Local energies for hard-core bosons on a graph of six sites and eight bonds

The bonds ⟨ij⟩ are 1–2, 1–3, 1–4, 2–5, 3–4, 3–5, 4–5, 5–6. N bosons, at most one to a site, have H = Σ [V nᵢnⱼ − t(bᵢ†bⱼ + bⱼ†bᵢ)]. Enclose the lowest eigenvalue E₀ for
  (a) N = 4; t = 1; V = −2
  (b) N = 4; t = 1; V = 1

Bounds are rounded outwards (lower ones down, upper ones up). Percentages come from the rounded numbers as printed.

(a) No off-diagonal element is positive, so by Perron–Frobenius some ground state is nonnegative and has every symmetry. Up to the site permutation (3 4), the amplitudes (with their weights) are ψ₁ on 111100 (1), ψ₂ on 111010 (2), ψ₃ on 111001 (2), ψ₄ on 110011 (1), ψ₅ on 101110 (1), ψ₆ on 101101 (1), ψ₇ on 101011 (2), ψ₈ on 011110 (1), ψ₉ on 011101 (1), ψ₁₀ on 011011 (2), ψ₁₁ on 001111 (1). The weight w counts the configurations that share an amplitude. H is symmetric for the squared norm Σ wψ², and ⟨H⟩ = Σ wψ(Hψ)/Σ wψ². On the amplitudes, H acts as
  (Hψ)₁ = −8ψ₁ − 2ψ₂ − ψ₅
  (Hψ)₂ = −ψ₁ − 9ψ₂ − ψ₃ − ψ₈
  (Hψ)₃ = −ψ₂ − 5ψ₃ − ψ₄ − ψ₇ − ψ₉
  (Hψ)₄ = −2ψ₃ − 6ψ₄ − 2ψ₁₀
  (Hψ)₅ = −ψ₁ − 10ψ₅ − ψ₆ − ψ₈
  (Hψ)₆ = −ψ₅ − 6ψ₆ − 2ψ₇ − ψ₉
  (Hψ)₇ = −ψ₃ − ψ₆ − 7ψ₇ − ψ₁₀ − ψ₁₁
  (Hψ)₈ = −2ψ₂ − ψ₅ − 8ψ₈ − ψ₉
  (Hψ)₉ = −2ψ₃ − ψ₆ − ψ₈ − 2ψ₉ − 2ψ₁₀ − ψ₁₁
  (Hψ)₁₀ = −ψ₄ − ψ₇ − ψ₉ − 7ψ₁₀
  (Hψ)₁₁ = −2ψ₇ − ψ₉ − 8ψ₁₁
The row sums are −11, −12, −9, −10, −13, −10, −11, −12, −9, −10, −11, so E₀ ≥ −13 (Gershgorin).

For any positive ψ, the lowest level is a weighted average of the entry-by-entry ratios Hψ/ψ, as the overlap of ψ with that nonnegative ground state shows. So the least ratio is a lower bound (Barta), while ⟨H⟩ is an upper bound. ψ = (2, 2, 1, 1, 3, 1, 1, 2, 1, 1, 1) gives Hψ = (−23, −23, −10, −10, −35, −12, −11, −24, −10, −10, −11), with ratios of about −11.5, −11.5, −10, −10, −11.67, −12, −11, −12, −10, −10, −11. The least gives E₀ ≥ −12, and ⟨H⟩ = (−46 − 92 − 20 − 10 − 105 − 12 − 22 − 48 − 10 − 20 − 11)/(4 + 8 + 2 + 1 + 9 + 1 + 2 + 4 + 1 + 2 + 1) = −396/35 ≤ −11.3142.

ψ = (11, 10, 3, 2, 18, 5, 3, 12, 4, 2, 3) gives Hψ = (−126, −116, −34, −22, −208, −58, −34, −138, −38, −23, −34), with ratios of about −11.45, −11.6, −11.33, −11, −11.56, −11.6, −11.33, −11.5, −9.5, −11.5, −11.33. The least gives E₀ ≥ −58/5 = −11.6, and ⟨H⟩ = (−1386 − 2320 − 204 − 44 − 3744 − 290 − 204 − 1656 − 152 − 92 − 102)/(121 + 200 + 18 + 4 + 324 + 25 + 18 + 144 + 16 + 8 + 9) ≤ −11.4926.

Hence −11.6 ≤ E₀ ≤ −11.4926, a gap of 7.2% of the trial energy's depth below the best unsymmetrized configuration (at −10). Numerically (uncertified) E₀ ≈ −11.5058, so the lower bound has 88% of the slack.

(b) Now
  (Hψ)₁ = 4ψ₁ − 2ψ₂ − ψ₅
  (Hψ)₂ = −ψ₁ + 3ψ₂ − ψ₃ − ψ₈
  (Hψ)₃ = −ψ₂ + ψ₃ − ψ₄ − ψ₇ − ψ₉
  (Hψ)₄ = −2ψ₃ + 3ψ₄ − 2ψ₁₀
  (Hψ)₅ = −ψ₁ + 5ψ₅ − ψ₆ − ψ₈
  (Hψ)₆ = −ψ₅ + 3ψ₆ − 2ψ₇ − ψ₉
  (Hψ)₇ = −ψ₃ − ψ₆ + 2ψ₇ − ψ₁₀ − ψ₁₁
  (Hψ)₈ = −2ψ₂ − ψ₅ + 4ψ₈ − ψ₉
  (Hψ)₉ = −2ψ₃ − ψ₆ − ψ₈ + ψ₉ − 2ψ₁₀ − ψ₁₁
  (Hψ)₁₀ = −ψ₄ − ψ₇ − ψ₉ + 2ψ₁₀
  (Hψ)₁₁ = −2ψ₇ − ψ₉ + 4ψ₁₁
The row sums are 1, 0, −3, −1, 2, −1, −2, 0, −6, −1, 1, so E₀ ≥ −6.

ψ = (1, 2, 4, 3, 1, 3, 3, 2, 6, 3, 2) gives Hψ = (−1, −1, −10, −5, −1, −4, −6, −3, −15, −6, −4), with ratios of about −1, −0.5, −2.5, −1.67, −1, −1.33, −2, −1.5, −2.5, −2, −2. The least gives E₀ ≥ −5/2 = −2.5, and ⟨H⟩ = (−1 − 4 − 80 − 15 − 1 − 12 − 36 − 6 − 90 − 36 − 8)/(1 + 8 + 32 + 9 + 1 + 9 + 18 + 4 + 36 + 18 + 4) = −289/140 ≤ −2.0642.

ψ = (2, 4, 13, 9, 3, 8, 9, 5, 20, 9, 7) gives Hψ = (−3, −8, −29, −17, 0, −17, −19, −11, −44, −20, −10), with ratios of about −1.5, −2, −2.23, −1.89, 0, −2.125, −2.11, −2.2, −2.2, −2.22, −1.43. The least gives E₀ ≥ −29/13 ≥ −2.2308, and ⟨H⟩ = (−6 − 64 − 754 − 153 − 136 − 342 − 55 − 880 − 360 − 70)/(4 + 32 + 338 + 81 + 9 + 64 + 162 + 25 + 400 + 162 + 49) = −470/221 ≤ −2.1266.

Hence −2.2308 ≤ E₀ ≤ −2.1266, a gap of 3.3% of the trial energy's depth below the best unsymmetrized configuration (at 1). Numerically E₀ ≈ −2.1367, so the lower bound has 90% of the slack.